Diamagnetism and the Landau bound combined

(a) A particle in the plane has H = Π² + V, where Π = p − A and ħ = 2m = 1. The field curl A is B = 2r² − 1/2, and V = r² − r/2. Enclose its lowest energy E₀ over all angular momenta.
(b) As in (a), with B = 4r² − 1/2.
(c) As in (a), with B = 6r² − 1/2.

Bounds are rounded outwards (lower ones down, upper ones up). Gaps and percentages come from the rounded numbers as printed.

(a) As [Π₁, Π₂] = iB, Π² − B is a square. By the diamagnetic inequality also Π² ≥ div W − W² for any radial field W, with div W = W′ + W/r. Mixing them in shares θ and 1 − θ gives H ≥ U = V + θB + (1 − θ)(div W − W²).

θ = 1 has U = 3r² − r/2 − 1/2, and
  U + 25/48 = 3r² − r/2 + 1/48 = 3(r − 1/12)² ≥ 0
so E₀ ≥ −25/48 > −0.53.

θ = 0 with W = 5r/6 has
  U = r² − r/2 + (5/3 − 25r²/36) = 11r²/36 − r/2 + 5/3
  U − 35/24 = 11r²/36 − r/2 + 5/24 = (3/10)(r − 5/6)² + r²/180 ≥ 0
so E₀ ≥ 35/24 > 1.45.

θ = 1/4 with W = 5r/4 has
  U = r² − r/2 + (1/4)(2r² − 1/2) + (3/4)(5/2 − 25r²/16) = 21r²/64 − r/2 + 7/4
  U − 131/84 = 21r²/64 − r/2 + 4/21 = (21/64)(r − 16/21)² ≥ 0
so E₀ ≥ 131/84 > 1.55.

Upper bound. Take A azimuthal, of size r³/2 − r/4. Radial states see the potential r⁶/4 − r⁴/4 + 17r²/16 − r/2. The state ψ = e^(−a²r²/2) has ⟨rⁿ⁺²⟩/⟨rⁿ⟩ = (n + 2)/(2a²) and ⟨r⟩ = √π/(2a), and kinetic energy a². So ⟨H⟩ = a² + 3/(2a⁶) − 1/(2a⁴) + 17/(16a²) − √π/(4a), which has a minimum near a = 1.22, and a = 5/4 gives E₀ ≤ 25/16 + 6144/15625 − 128/625 + 17/25 − √π/5 < 2.08.

So 1.55 ≤ E₀ ≤ 2.08, a gap of 32% of ⟨Π²⟩ (1.65). Numerically (uncertified) E₀ ≈ 2.000. On the same scale the lower bounds −0.53, 1.45 and 1.55 miss it by 153%, 33% and 27%, and the upper by 4.8%.

(b) θ = 1 has U = 5r² − r/2 − 1/2, and
  U + 41/80 = 5r² − r/2 + 1/80 = 5(r − 1/20)² ≥ 0
so E₀ ≥ −41/80 > −0.52.

θ = 0 with W = 4r/5 has
  U = r² − r/2 + (8/5 − 16r²/25) = 9r²/25 − r/2 + 8/5
  U − 7/5 = 9r²/25 − r/2 + 1/5 = (9/25)(r − 25/36)² + 19/720 ≥ 0
so E₀ ≥ 7/5 = 1.4.

θ = 1/3 with W = 5r/3 has
  U = r² − r/2 + (1/3)(4r² − 1/2) + (2/3)(10/3 − 25r²/9) = 13r²/27 − r/2 + 37/18
  U − 23/12 = 13r²/27 − r/2 + 5/36 = (9/20)(r − 5/9)² + 17r²/540 ≥ 0
so E₀ ≥ 23/12 > 1.91.

Upper bound. Take A azimuthal, of size r³ − r/4. Radial states see the potential r⁶ − r⁴/2 + 17r²/16 − r/2. The state ψ = e^(−a²r²/2) has ⟨rⁿ⁺²⟩/⟨rⁿ⟩ = (n + 2)/(2a²) and ⟨r⟩ = √π/(2a), and kinetic energy a². So ⟨H⟩ = a² + 6/a⁶ − 1/a⁴ + 17/(16a²) − √π/(4a), which has a minimum near a = 1.43, and a = 3/2 gives E₀ ≤ 9/4 + 128/243 − 16/81 + 17/36 − √π/6 = 1483/486 − √π/6 < 2.76.

So 1.91 ≤ E₀ ≤ 2.76, a gap of 36% of ⟨Π²⟩ (2.38). Numerically (uncertified) E₀ ≈ 2.594. On the same scale the lower bounds −0.52, 1.40 and 1.91 miss it by 131%, 50% and 29%, and the upper by 7.0%.

(c) θ = 1 has U = 7r² − r/2 − 1/2, and
  U + 41/80 = 7r² − r/2 + 1/80 = 5(r − 1/20)² + 2r² ≥ 0
so E₀ ≥ −41/80 > −0.52.

θ = 0 with W = 3r/4 has
  U = r² − r/2 + (3/2 − 9r²/16) = 7r²/16 − r/2 + 3/2
  U − 4/3 = 7r²/16 − r/2 + 1/6 = (7/16)(r − 4/7)² + 1/42 ≥ 0
so E₀ ≥ 4/3 > 1.33.

θ = 1/3 with W = 2r has
  U = r² − r/2 + (1/3)(6r² − 1/2) + (2/3)(4 − 4r²) = r²/3 − r/2 + 5/2
  U − 37/16 = r²/3 − r/2 + 3/16 = (1/3)(r − 3/4)² ≥ 0
so E₀ ≥ 37/16 > 2.31.

Upper bound. Take A azimuthal, of size 3r³/2 − r/4. Radial states see the potential 9r⁶/4 − 3r⁴/4 + 17r²/16 − r/2. The state ψ = e^(−a²r²/2) has ⟨rⁿ⁺²⟩/⟨rⁿ⟩ = (n + 2)/(2a²) and ⟨r⟩ = √π/(2a), and kinetic energy a². So ⟨H⟩ = a² + 27/(2a⁶) − 3/(2a⁴) + 17/(16a²) − √π/(4a), which has a minimum near a = 1.57, and a = 3/2 gives E₀ ≤ 9/4 + 32/27 − 8/27 + 17/36 − √π/6 = 65/18 − √π/6 < 3.32.

So 2.31 ≤ E₀ ≤ 3.32, a gap of 34% of ⟨Π²⟩ (2.96). Numerically (uncertified) E₀ ≈ 3.107. On the same scale the lower bounds −0.52, 1.33 and 2.31 miss it by 123%, 60% and 27%, and the upper by 7.2%.